Testing six moments of three qubits

X, Y, Z are Pauli matrices. Does any state have these means?
  (a) ⟨Z₂⟩ = 0.4, ⟨X₁X₂⟩ = 0.5, ⟨X₁Z₃⟩ = 0.1, ⟨Z₁Z₃⟩ = −0.5, ⟨X₁Z₂Z₃⟩ = 0.5, ⟨Y₁Y₂Z₃⟩ = 0.3
  (b) ⟨Z₂⟩ = 0.4, ⟨X₁X₂⟩ = −0.4, ⟨X₁Z₃⟩ = 0.4, ⟨Z₁Z₃⟩ = 0.8, ⟨X₁Z₂Z₃⟩ = 0, ⟨Y₁Y₂Z₃⟩ = 0
  (c) ⟨Z₂⟩ = 0, ⟨X₁X₂⟩ = 0.4, ⟨X₁Z₃⟩ = −0.8, ⟨Z₁Z₃⟩ = 0.4, ⟨X₁Z₂Z₃⟩ = 0.6, ⟨Y₁Y₂Z₃⟩ = 0
  (d) ⟨Z₂⟩ = −0.1, ⟨X₁X₂⟩ = 0.7, ⟨X₁Z₃⟩ = 0.2, ⟨Z₁Z₃⟩ = 0.8, ⟨X₁Z₂Z₃⟩ = −0.4, ⟨Y₁Y₂Z₃⟩ = 0.1

(a) For A = x₁·iY₁ + x₂·iX₁Y₂ + x₃·X₁Z₃ + x₄·X₂Z₃ + x₅·iY₂Z₃ with real x, every state has ⟨A†A⟩ = xᵀMx ≥ 0. Here Mᵢⱼ is the real part of ⟨Oᵢ†Oⱼ⟩, for the operators O in A:
  M₁₁ = 1; M₁₂ = 0; M₁₃ = −⟨Z₁Z₃⟩; M₁₄ = 0; M₁₅ = ⟨Y₁Y₂Z₃⟩
  M₂₂ = 1; M₂₃ = 0; M₂₄ = −⟨X₁Z₂Z₃⟩; M₂₅ = ⟨X₁Z₃⟩
  M₃₃ = 1; M₃₄ = ⟨X₁X₂⟩; M₃₅ = 0
  M₄₄ = 1; M₄₅ = −⟨Z₂⟩
  M₅₅ = 1
With the given numbers, M = [[1, 0, 0.5, 0, 0.3], [0, 1, 0, −0.5, 0.1], [0.5, 0, 1, 0.5, 0], [0, −0.5, 0.5, 1, −0.4], [0.3, 0.1, 0, −0.4, 1]]. No principal 2 × 2 minor is negative. Completing squares,
  10xᵀMx = (5/2)(x₁ + 2x₃ + x₄)² + (1/10)(10x₂ − 5x₄ + x₅)² + (1/20)(−5x₁ + 10x₄ − 7x₅)² + (1/4)(5x₁ + x₅)² + (36/5)x₅².

No square has a negative coefficient, which proves nothing by itself. But the means are those of |↑↑↑⟩ + 2|↑↑↓⟩ + |↑↓↓⟩ + 3|↓↑↑⟩ + |↓↓↑⟩ + 2|↓↓↓⟩ (with Z = 1 on ↑), of squared norm 20.

(b) With the given numbers, M = [[1, 0, −0.8, 0, 0], [0, 1, 0, 0, 0.4], [−0.8, 0, 1, −0.4, 0], [0, 0, −0.4, 1, −0.4], [0, 0.4, 0, −0.4, 1]]. Completing squares,
  5xᵀMx = (1/5)(5x₁ − 4x₃)² + (1/5)(5x₂ + 2x₅)² + (1/45)(9x₃ − 10x₄)² + (1/105)(−10x₄ + 21x₅)² + (115/63)x₄².

The means pass, and are those of 3|↑↑↑⟩ + |↑↑↓⟩ + |↑↓↑⟩ + |↑↓↓⟩ − 2|↓↑↓⟩ − 2|↓↓↓⟩, of squared norm 20.

(c) With the given numbers, M = [[1, 0, −0.4, 0, 0], [0, 1, 0, −0.6, −0.8], [−0.4, 0, 1, 0.4, 0], [0, −0.6, 0.4, 1, 0], [0, −0.8, 0, 0, 1]]. Completing squares,
  5xᵀMx = (1/5)(5x₁ − 2x₃)² + (1/5)(−4x₂ + 5x₅)² + (1/5)(3x₂ − 5x₄)² + (1/105)(21x₃ + 10x₄)² − (20/21)x₄².

The squared forms are independent, so a negative coefficient makes xᵀMx negative for some x, and no state has these means. For example, A = 3iX₁Y₂ − X₁Z₃ + 2X₂Z₃ + 2iY₂Z₃ demands 18 − 12⟨X₁Z₂Z₃⟩ + 12⟨X₁Z₃⟩ − 4⟨X₁X₂⟩ − 8⟨Z₂⟩ ≥ 0, but 18 − 12·0.6 + 12·(−0.8) − 4·0.4 = −0.4.

(d) With the given numbers, M = [[1, 0, −0.8, 0, 0.1], [0, 1, 0, 0.4, 0.2], [−0.8, 0, 1, 0.7, 0], [0, 0.4, 0.7, 1, 0.1], [0.1, 0.2, 0, 0.1, 1]]. Completing squares,
  10xᵀMx = (2/5)(5x₂ + 2x₄ + x₅)² + (1/10)(10x₁ − 8x₃ + x₅)² + (1/90)(18x₃ + 35x₄ + 4x₅)² + (1/75510)(−122x₄ + 839x₅)² − (9075/1678)x₄².

No state has these means: A = 2iY₁ + iX₁Y₂ + 2X₁Z₃ − 2X₂Z₃ demands 13 − 8⟨Z₁Z₃⟩ + 4⟨X₁Z₂Z₃⟩ − 8⟨X₁X₂⟩ ≥ 0, but 13 − 8·0.8 + 4·(−0.4) − 8·0.7 = −0.6.